Bounds without integrals for a three-term power-law potential in two dimensions

(a) A particle in two dimensions has H = −∇² + V with V = r⁴/2 + r − 1/r (ħ²/2m = 1). E₀ is its lowest energy with angular momentum ℓ = 1. Enclose E₀ between the extremes of local energies.
(b) As in (a), with V = 4r⁴ + r − 1/r.
(c) As in (a), with V = 9r⁴ + r − 1/r.

Bounds are rounded outwards (lower ones down, upper ones up). Gaps and percentages come from the rounded numbers as printed.

(a) Writing ψ = re^(iθ)f(r) makes f a radial function in 4 dimensions, with ∇²f = f″ + 3f′/r and weight r³.

The positive function φ = exp(−∫W dr) has the local energy U = Hφ/φ = V + div W − W², where div W = W′ + 3W/r. Barta's inequality gives E₀ ≥ inf U. If φ has finite energy, its energy is an average of U, so E₀ ≤ sup U too.

With W = br² + a, U = (1/2 − b²)r⁴ − 2abr² + (5b + 1)r − a² + (3a − 1)/r, and inf U is largest near a = 0.939 and b = 0.683. For W = 2r²/3 + 29/30,
  div W = 10r/3 + 29/(10r) and W² = 4r⁴/9 + 58r²/45 + 841/900
  U = r⁴/18 − 58r²/45 + 13r/3 − 841/900 + 19/(10r)
  r(U − 203/50) = r⁵/18 − 58r³/45 + 13r²/3 − 899r/180 + 19/10 = (r − 1)²[(1/18)r(r − 2)² + (1/3)(r − 121/60)² + 209/675] + (5/16)(r − 13/15)² ≥ 0
so E₀ ≥ 203/50 = 4.06.

The same form can make sup U small instead. For W = r² + 1/3,
  div W = 5r + 1/r and W² = r⁴ + 2r²/3 + 1/9
  U = −r⁴/2 − 2r²/3 + 6r − 1/9
  31/6 − U = r⁴/2 + 2r²/3 − 6r + 95/18 = (r − 4/3)²(r²/2 + 4r/3 + 16/9) + (14/9)(r − 7/6)² ≥ 0
so E₀ ≤ 31/6 < 5.17. Here φ = e^(−r³/3 − r/3) decays.

So 4.06 ≤ E₀ ≤ 5.17, a gap of 34% of the kinetic energy (3.28). Numerically (uncertified) E₀ ≈ 4.288. On the same scale the lower bound misses it by 7.0%, and the upper by 27%.

(b) With W = br² + a, U = (4 − b²)r⁴ − 2abr² + (5b + 1)r − a² + (3a − 1)/r, and inf U is largest near a = 1.12 and b = 1.94. For W = 31r²/16 + 9/8,
  div W = 155r/16 + 27/(8r) and W² = 961r⁴/256 + 279r²/64 + 81/64
  U = 63r⁴/256 − 279r²/64 + 171r/16 − 81/64 + 19/(8r)
  r(U − 15/2) = 63r⁵/256 − 279r³/64 + 171r²/16 − 561r/64 + 19/8 = (r − 2/3)²[(r − 2)²(63r/256 + 121/96) + 5r²/96 + 5r/192] + (1/8)(r − 145/144)² + 1247/165888 ≥ 0
so E₀ ≥ 15/2 = 7.5.

The same form can make sup U small instead. For W = 8r²/3 + 1/3,
  div W = 40r/3 + 1/r and W² = 64r⁴/9 + 16r²/9 + 1/9
  U = −28r⁴/9 − 16r²/9 + 43r/3 − 1/9
  47/5 − U = 28r⁴/9 + 16r²/9 − 43r/3 + 428/45 = (28/9)(r² − 7/8)² + (65/9)(r − 129/130)² + 11/624 ≥ 0
so E₀ ≤ 47/5 = 9.4. Here φ = e^(−8r³/9 − r/3) decays.

So 7.50 ≤ E₀ ≤ 9.40, a gap of 31% of the kinetic energy (6.13). Numerically (uncertified) E₀ ≈ 7.854. On the same scale the lower bound misses it by 5.8%, and the upper by 25%.

(c) With W = br² + a, U = (9 − b²)r⁴ − 2abr² + (5b + 1)r − a² + (3a − 1)/r, and inf U is largest near a = 1.22 and b = 2.92. For W = 23r²/8 + 5/4,
  div W = 115r/8 + 15/(4r) and W² = 529r⁴/64 + 115r²/16 + 25/16
  U = 47r⁴/64 − 115r²/16 + 123r/8 − 25/16 + 11/(4r)
  r(U − 2789/288) = 47r⁵/64 − 115r³/16 + 123r²/8 − 3239r/288 + 11/4 = (r − 2/3)²[(r − 3/2)²(47r/64 + 4547/1728) + 119r²/216 + 77r/2304] + (5125/6912)(r − 2/5)² ≥ 0
so E₀ ≥ 2789/288 > 9.68.

The same form can make sup U small instead. For W = 4r² + 1/3,
  div W = 20r + 1/r and W² = 16r⁴ + 8r²/3 + 1/9
  U = −7r⁴ − 8r²/3 + 21r − 1/9
  195/16 − U = 7r⁴ + 8r²/3 − 21r + 1771/144 = 7(r² − 2/3)² + 12(r − 7/8)² ≥ 0
so E₀ ≤ 195/16 < 12.19. Here φ = e^(−4r³/3 − r/3) decays.

So 9.68 ≤ E₀ ≤ 12.19, a gap of 32% of the kinetic energy (7.91). Numerically (uncertified) E₀ ≈ 10.208. On the same scale the lower bound misses it by 6.7%, and the upper by 25%.